Freezing one spin at a time: a lower bound for a C₁₀H₁₀ hydrocarbon with one pentagon in the Hubbard model

The molecule is C₁₀H₁₀, with the SMILES C=CC=CC1=CC(=C)C=C1. Its 10 carbons, numbered in that order, have one π orbital each, and the 10 bonds are 1–2–…–8, 9–10, 5–10 and 7–9. The Hamiltonian is H = −Σ tᵢⱼhᵢⱼ + U Σ nᵢ↑nᵢ↓, where hᵢⱼ = Σσ (c†ᵢσ cⱼσ + h.c.) hops along a bond. The hopping tᵢⱼ is 0.9 on 2–3, 4–5, 5–10, 6–7 and 7–9, and 1.1 on the other bonds, with U = 2.

We bound E₀, the lowest energy of this finite lattice model with 10 π electrons, from below using only 10×10 matrices.

Bounds are rounded outwards (lower ones down, upper ones up), unless marked “about”. Gaps and percentages come from the printed numbers.

The Hückel levels are −2.199, −1.678, −1.172, −0.843, −0.514, 0.332, 0.770, 1.505, 1.809 and 1.990, so 10 free electrons close a shell below a gap of 0.846. Minimizing the one-body part and the interaction separately gives about −12.81. From above, the best determinant found, which breaks spin symmetry with |n↑ − n↓| up to 0.25, gives −7.795 and a Lanczos vector of spin 0 over 63,504 determinants gives E₀ ≤ −8.613, a correlation energy of 0.818.

Every multiplet has a state with five electrons of each spin. Write H = H↑ + H↓, where H↑ has the up spins' one-body terms and half of the interaction. The down electrons don't move in H↑ (a Falicov–Kimball model), so its minimum is found by freezing them on five atoms, raising those by 1, and filling the lowest five levels. H↓ has the same minimum. There are 252 patterns, and all were bounded in interval arithmetic in 0.01 s. These are the lowest eight and the highest two. A bond is cut if just one of its ends holds a frozen electron.

frozen on | equivalent patterns | bonds cut | moving electrons there | energy ≥
{2, 4, 6, 8, 10} | 1 | 9 | 1.49 | −4.4869
{2, 4, 6, 8, 9} | 1 | 9 | 1.49 | −4.4784
{1, 3, 5, 8, 9} | 1 | 9 | 1.49 | −4.4741
{2, 4, 5, 8, 9} | 1 | 8 | 1.55 | −4.4428
{1, 4, 6, 8, 10} | 1 | 8 | 1.57 | −4.4239
{1, 3, 6, 8, 10} | 1 | 8 | 1.56 | −4.4215
{2, 3, 5, 8, 9} | 1 | 8 | 1.58 | −4.4186
{1, 4, 6, 8, 9} | 1 | 8 | 1.58 | −4.4147
{5, 6, 7, 9, 10} | 1 | 2 | 2.19 | −3.9840
{3, 5, 6, 9, 10} | 1 | 5 | 2.28 | −3.9654

With {2, 4, 6, 8, 10} frozen, the filled levels are −1.827, −1.289, −0.827, −0.316 and −0.227, and the next is 1.142. No pattern cuts more than its nine bonds. Before rounding, the filled levels add up to the table's first energy, so E₀ ≥ 2×(−4.4869) = −8.9738. That closes 91% of the distance from −12.81 to the upper bound and leaves 44% of the correlation energy.

Nothing yet makes the frozen and the moving electrons share one density, as the two spins do at Sᶻ = 0 in any multiplet. Adding Σ wᵢ(nᵢ↑ − nᵢ↓) to H↑ and subtracting it from H↓ leaves H unchanged, and keeps the halves mirror images. A moving electron now pays wᵢ and a frozen one −wᵢ. The table gives densities per spin and atom for the pattern above, each rounded on its own, and tuned values of w, with w₁ = 0.

atom | frozen | moving | trial state | w
1 | 0 | 0.75 | 0.50 | 0
2 | 1 | 0.32 | 0.50 | −0.01
3 | 0 | 0.71 | 0.50 | 0.01
4 | 1 | 0.29 | 0.50 | −0.02
5 | 0 | 0.69 | 0.51 | 0.12
6 | 1 | 0.30 | 0.52 | 0.17
7 | 0 | 0.66 | 0.49 | −0.03
8 | 1 | 0.23 | 0.46 | −0.08
9 | 0 | 0.71 | 0.52 | 0.15
10 | 1 | 0.35 | 0.51 | 0.14

lowest patterns now | bonds cut | filled levels' sum ≥ | Σw over the pattern | energy ≥
{2, 4, 6, 8, 10} | 9 | −4.2404 | 0.2 | −4.4404
{2, 4, 6, 8, 9} | 9 | −4.2296 | 0.21 | −4.4396
{1, 3, 5, 9, 10} | 6 | −4.0196 | 0.42 | −4.4396
{1, 3, 5, 7, 9} | 9 | −4.1882 | 0.25 | −4.4382
{2, 4, 6, 7, 10} | 9 | −4.1881 | 0.25 | −4.4381
{1, 3, 5, 6, 10} | 6 | −3.9948 | 0.44 | −4.4348

So E₀ ≥ 2×(−4.4404) = −8.8808, and the gap shrinks by 26%, to 33% of the correlation energy. For other U and electron numbers N the same steps give:

U | N | a lowest pattern at w = 0 | bonds cut | E₀ ≥ | with tuned w | E₀ ≤ (determinant)
−4 | 10 | {1, 3, 5, 7, 9} | 9 | −26.603 | −26.540 | −24.492
0.5 | 10 | {2, 4, 6, 8, 10} | 9 | −11.667 | −11.637 | −11.554
4 | 10 | {2, 4, 6, 8, 10} | 9 | −6.603 | −6.542 | −4.458
8 | 10 | {2, 4, 6, 8, 10} | 9 | −4.101 | −4.092 | −2.299
16 | 10 | {2, 4, 6, 8, 10} | 9 | −2.238 | −2.237 | −1.158
2 | 8 | {1, 3, 4, 8} | 4 | −9.858 | −9.460 | −8.557
2 | 12 | {2, 3, 4, 5, 7, 10} | 6 | −6.040 | −5.690 | −4.898